13 repelling beads joined by 16 springs

Classical beads a to m move in a plane. Each of the springs ab, bc, bd, bf, cd, cg, de, df, gh, hi, hl, ij, ik, il, kl, lm has the energy r²/2, and each of the 78 pairs of beads adds 1/r², r being their distance. Springs can cross. Enclose the lowest energy E₀.

Bounds are rounded outwards (lower ones down, upper ones up), the best c down, and energies in other dimensions up. Unless stated otherwise, gaps come from the printed bounds.

For any w > 0, 1/r² ≥ m(w) − wr²/2 with m = √(2w), and equality at w = 2/r⁴. Giving each pair a weight w leaves Σ m(w) plus a quadratic form in the positions, with the matrix Ω = L − L(w), where L is the springs' graph Laplacian and L(w) that of the weights. So Ω ⪰ 0 proves E₀ ≥ Σ m(w).

Equal weights. The degrees are 1, 4, 3, 4, 1, 2, 2, 3, 4, 1, 2, 4, 1, and det(λ − L) = λ(λ − 1)(λ² − 6λ + 4)²(λ³ − 10λ² + 30λ − 26)(λ⁴ − 9λ³ + 24λ² − 20λ + 2). Its lowest nonzero root, 0.11526, must cover the eigenvalue 13w of L(w), so w = 0.008866 (rounded down) and E₀ ≥ 10.38.

Paths. There are 16, 19, 12, 10, 12, 9 pairs at graph distances D = 1, 2, 3, 4, 5, 6. Try w = c/D⁴. By Cauchy–Schwarz a pair's r² is at most D times the sum of r² along a shortest path, so it loads each spring there by c/D³, shared equally among such paths. The loads, divided by c, are
cg gh: 1 + 3/8 + 7/27 + 10/64 + 12/125 + 9/216 = 1.9282
bc cd hi hl: 1 + (5/2)/8 + (5/2)/27 + (7/2)/64 + 6/125 + (9/2)/216 = 1.5286
ab de ij lm: 1 + 3/8 + 2/27 + 1/64 + 2/125 + 3/216 = 1.4946
bd il: 1 + 2/8 + 1/27 = 1.287
bf df ik kl: 1 + (3/2)/8 + (1/2)/27 + (1/2)/64 + 1/125 + (3/2)/216 = 1.2288
Loads up to 1 keep Ω ⪰ 0, so c ≈ 0.5186. The unrounded c gives m ≈ 1.0185, 0.2546, 0.1132, 0.0637, 0.0407, 0.0283 and E₀ ≥ 23.87. Testing Ω directly allows c = 0.6031, for 25.74.

Free weights. E is convex in the Gram matrix of the beads, so its minimum in 12 dimensions is easy to find, and its unrounded distances give the best w, here rounded down.
pairs | D | r | w | m | r in 2D
ab de ij lm | 1 | 1.340 | 0.619 | 1.11265 | 1.34
bc cd hi hl | 1 | 1.353 | 0.597 | 1.09270 | 1.35
bd il | 1 | 1.257 | 0.802 | 1.26649 | 1.26
bf df ik kl | 1 | 1.257 | 0.799 | 1.26412 | 1.25
cg gh | 1 | 1.453 | 0.448 | 0.94657 | 1.45
ac ce hj hm | 2 | 2.460 | 0.0546 | 0.33045 | 2.44
ad be im jl | 2 | 2.555 | 0.0469 | 0.30627 | 2.59
af ef jk km | 2 | 2.148 | 0.0939 | 0.43336 | 2.10
bg dg gi gl | 2 | 2.725 | 0.0362 | 0.26907 | 2.72
cf hk | 2 | 2.214 | 0.0833 | 0.40817 | 2.28
ch | 2 | 2.906 | 0.028 | 0.23664 | 2.91
ae jm | 3 | 3.764 | 0.00995 | 0.14107 | 3.89
ag eg gj gm | 3 | 3.562 | 0.0124 | 0.15748 | 3.52
bh ci cl dh | 3 | 4.152 | 0.00673 | 0.11602 | 4.15
fg gk | 3 | 3.637 | 0.0114 | 0.15100 | 3.73
ah cj cm eh | 4 | 4.853 | 0.0036 | 0.08485 | 4.80
bi bl di dl | 4 | 5.376 | 0.00239 | 0.06914 | 5.30–5.45
ck fh | 4 | 5.077 | 0.003 | 0.07746 | 5.19
ai al bj bm dj dm ei el | 5 | 6.007 | 0.00153 | 0.05532 | 5.73–6.15
bk dk fi fl | 5 | 6.300 | 0.00126 | 0.05020 | 6.41
aj am ej em | 6 | 6.594 | 0.00105 | 0.04583 | 5.86–7.03
ak ek fj fm | 6 | 6.900 | 0.000882 | 0.04200 | 6.94
fk | 6 | 7.221 | 0.000735 | 0.03834 | 7.47
Ω has the diagonal 0.154, 1.084, 1.114, 1.084, 0.154, 0.111, 0.887, 1.114, 1.084, 0.154, 0.111, 1.084, 0.154, and exact elimination finds only the positive pivots 0.154, 0.139, 0.580, 0.448, 0.002, 0.003, 0.226, 0.183, 0.653, 0.002, 0.006, 0.003. So E₀ ≥ 28.195. Weights of 14 digits (0.04 s) give 28.211, and with the best of 150 descents in 2D,
28.211 ≤ E₀ ≤ 28.223.

Relative to the upper bound, the gap is 63% with equal weights, 15% with paths, 8.8% with the best c and 0.043% with free weights. The relaxed optimum spans 5 dimensions (numerically), with Σx² = 94.4, 7.87, 7.87, 0.576, 0.399 along its principal axes. The trial has Σx² = 94.5, 16.7. Of the gap, from unrounded values, 7.0% is the quadratic form Ω, and the tangents lose 93.0%, led by the rows of aj (30.6%), af (14.3%) and cf (12.6%). The best energies found in 1D (60.308) and in 3D (28.212) obey the same bound.